Building the Kantorovich potential of four electrons on 12 sites of a face-centred cubic lattice

A finite lattice model has four electrons, at most one per site. With coordinates in units of 1/√2, the sites are A (0,1,0), B (0,0,1), C (2,0,1), D (1,1,1), E (0,2,1), F (2,2,1), G (3,0,2), H (2,1,2), J (1,2,2), K (4,0,3), L (6,0,3), M (5,0,4). The softened Coulomb pair energy 240/(r + 2) is rounded to w = 80, 70, 64, 60, 57, 54, 52, 48, 46, 45, 44, 43, 41, 39, 38, 37, 36, 36, 35 at squared distances r² = 1, 2, 3, 4, 5, 6, 7, 9, 10, 11, 12, 13, 15, 17, 19, 20, 21, 22, 23. The mean occupations are ρ = A 0.8, B 0.5, C 0.3, D 0.5, E 0.5, F 0.3, G 0.2, H 0.3, J 0.3, K 0.1, L 0.1, M 0.1. A plan is a mixture of configurations (lists of occupied sites) with these means, and V is the least mean repulsion of any plan. No quantum state with these occupations has less.

The pair energies are
   B  C  D  E  F  G  H  J  K  L  M
A 80 64 80 80 64 52 60 64 43 35 36
B    70 80 70 60 57 64 64 46 37 39
C       80 60 70 80 80 64 60 46 48
D          80 80 64 80 80 52 41 43
E             70 52 64 80 44 36 38
F                64 80 80 54 44 45
G                   80 60 80 57 60
H                      80 64 48 52
J                         52 41 44
K                            70 80
L                               80

Given any potential u on the sites, call a configuration's repulsion minus its sum of u its net energy. If c is the lowest of the 495 net energies, averaging gives V ≥ c + Σ u_i ρ_i. Start from u = 0. The lowest configurations are AJLM, BELM, so V ≥ c = 64 + 35 + 36 + 41 + 44 + 80 = 300.

If every lowest configuration has at most k electrons in a set S, but ρ(S) > k, raising u on S by δ gains δ(ρ(S) − k), until a fuller configuration ties. Each step scans many sets for an S with a large gain. It lists the configurations that are lowest, then one that ties with them soonest and its present net energy.
1. S = ABCDEFHJ has ρ = 3.5 but gets 2 from AJLM, BELM. ACJL has 3 there, at 314, so δ = 14. Now u = (14, 14, 14, 14, 14, 14, 0, 14, 14, 0, 0, 0), c = 272, V ≥ 321.
2. S = ABCDEFGHJ has ρ = 3.7 but gets at most 3 from ACJL, AJLM, BELM. BEFG has 4 there, at 373 − 14 − 14 − 14 = 331, so δ = 59. Now u = (73, 73, 73, 73, 73, 73, 59, 73, 73, 0, 0, 0), c = 95, V ≥ 362.3.
3. S = DK has ρ = 0.6 but gets none from ACJL, BEFG. ADGJ has 1 there, at 400 − 73 − 73 − 59 − 73 = 122, so δ = 27. Now u = (73, 73, 73, 100, 73, 73, 59, 73, 73, 27, 0, 0), c = 95, V ≥ 378.5.
4. S = ABCDEFHJ has ρ = 3.5 but gets 3 from ACJL, ADGJ, ADJL, BEFG. BCEF has 4 there, at 400 − 73 − 73 − 73 − 73 = 108, so δ = 13. Now u = (86, 86, 86, 113, 86, 86, 59, 86, 86, 27, 0, 0), c = 56, V ≥ 385.
5. S = AEM has ρ = 1.4 but gets 1 from ACJL, ADGJ, ADJL, BCEF, BEFG. ACEM has 3 there, at 326 − 86 − 86 − 86 = 68, so δ = 12/2 = 6. Now u = (92, 86, 86, 113, 92, 86, 59, 86, 86, 27, 0, 6), c = 50, V ≥ 387.4.
6. S = ABDEFHJ has ρ = 3.2 but gets at most 3 from ACEM, ACJL, ACJM, ADGJ, ADJL, ADJM, BCEF, BEFG. ABFH has 4 there, at 408 − 92 − 86 − 86 − 86 = 58, so δ = 8. Now u = (100, 94, 86, 121, 100, 94, 59, 94, 94, 27, 0, 6), c = 26, V ≥ 389.
7. S = AEK has ρ = 1.4 but gets 1 from ABFH, ADGJ, ADJL, ADJM, BCEF, BEFG, BEFH. ACEF has 2 there, at 408 − 100 − 86 − 100 − 94 = 28, so δ = 2. Now u = (102, 94, 86, 121, 102, 94, 59, 94, 94, 29, 0, 6), c = 24, V ≥ 389.8.
8. S = ABCD has ρ = 2.1 but gets at most 2 from ABFH, ACEF, ACEH, ADEG, ADGJ, ADJL, ADJM, BCEF, BEFG, BEFH. ACDJ has 3 there, at 432 − 102 − 86 − 121 − 94 = 29, so δ = 5. Now u = (107, 99, 91, 126, 102, 94, 59, 94, 94, 29, 0, 6), c = 14, V ≥ 390.3.
9. S = ABEJK has ρ = 2.2 but gets 2 from ABFH, ACDJ, ACEF, ACEH, ADEG, ADGJ, ADJL, ADJM, BCEF. ABCJ has 3 there, at 406 − 107 − 99 − 91 − 94 = 15, so δ = 1. Now u = (108, 100, 91, 126, 103, 94, 59, 94, 95, 30, 0, 6), c = 12, V ≥ 390.5.
10. S = BDEHJ has ρ = 2.1 but gets at most 2 from ABCJ, ABFH, ACDJ, ACEF, ACEH, ADEG, ADEK, ADGJ, ADJK, ADJL, ADJM, BCEF. ABEH has 3 there, at 418 − 108 − 100 − 103 − 94 = 13, so δ = 1. Now u = (108, 101, 91, 127, 104, 94, 59, 95, 96, 30, 0, 6), c = 10, V ≥ 390.6.

The lowest configurations can now be mixed into ρ, and such a plan attains the bound:
probability | configuration | repulsion | sum of u
0.2 | ABFH | 80 + 64 + 60 + 60 + 64 + 80 = 408 | 398
0.2 | ADEG | 80 + 80 + 52 + 80 + 64 + 52 = 408 | 398
0.1 | ABCJ | 80 + 64 + 64 + 70 + 64 + 64 = 406 | 396
0.1 | ACEH | 64 + 80 + 60 + 60 + 80 + 64 = 408 | 398
0.1 | ADJL | 80 + 64 + 35 + 80 + 41 + 41 = 341 | 331
0.1 | ADJM | 80 + 64 + 36 + 80 + 43 + 44 = 347 | 337
0.1 | BCEF | 70 + 70 + 60 + 60 + 70 + 70 = 400 | 390
0.1 | BDEK | 80 + 70 + 46 + 80 + 52 + 44 = 372 | 362
Hence V = 0.2·408 + 0.2·408 + 0.1·406 + 0.1·408 + 0.1·341 + 0.1·347 + 0.1·400 + 0.1·372 = 390.6, which is 86.8 below the mean field, Σ_{i<j} w_ij ρ_i ρ_j = 477.4. Relative to that 86.8, the gap was 104% initially, 33% after step 2, 3.7% after step 5, 0.35% after step 8 and 0.12% after step 9.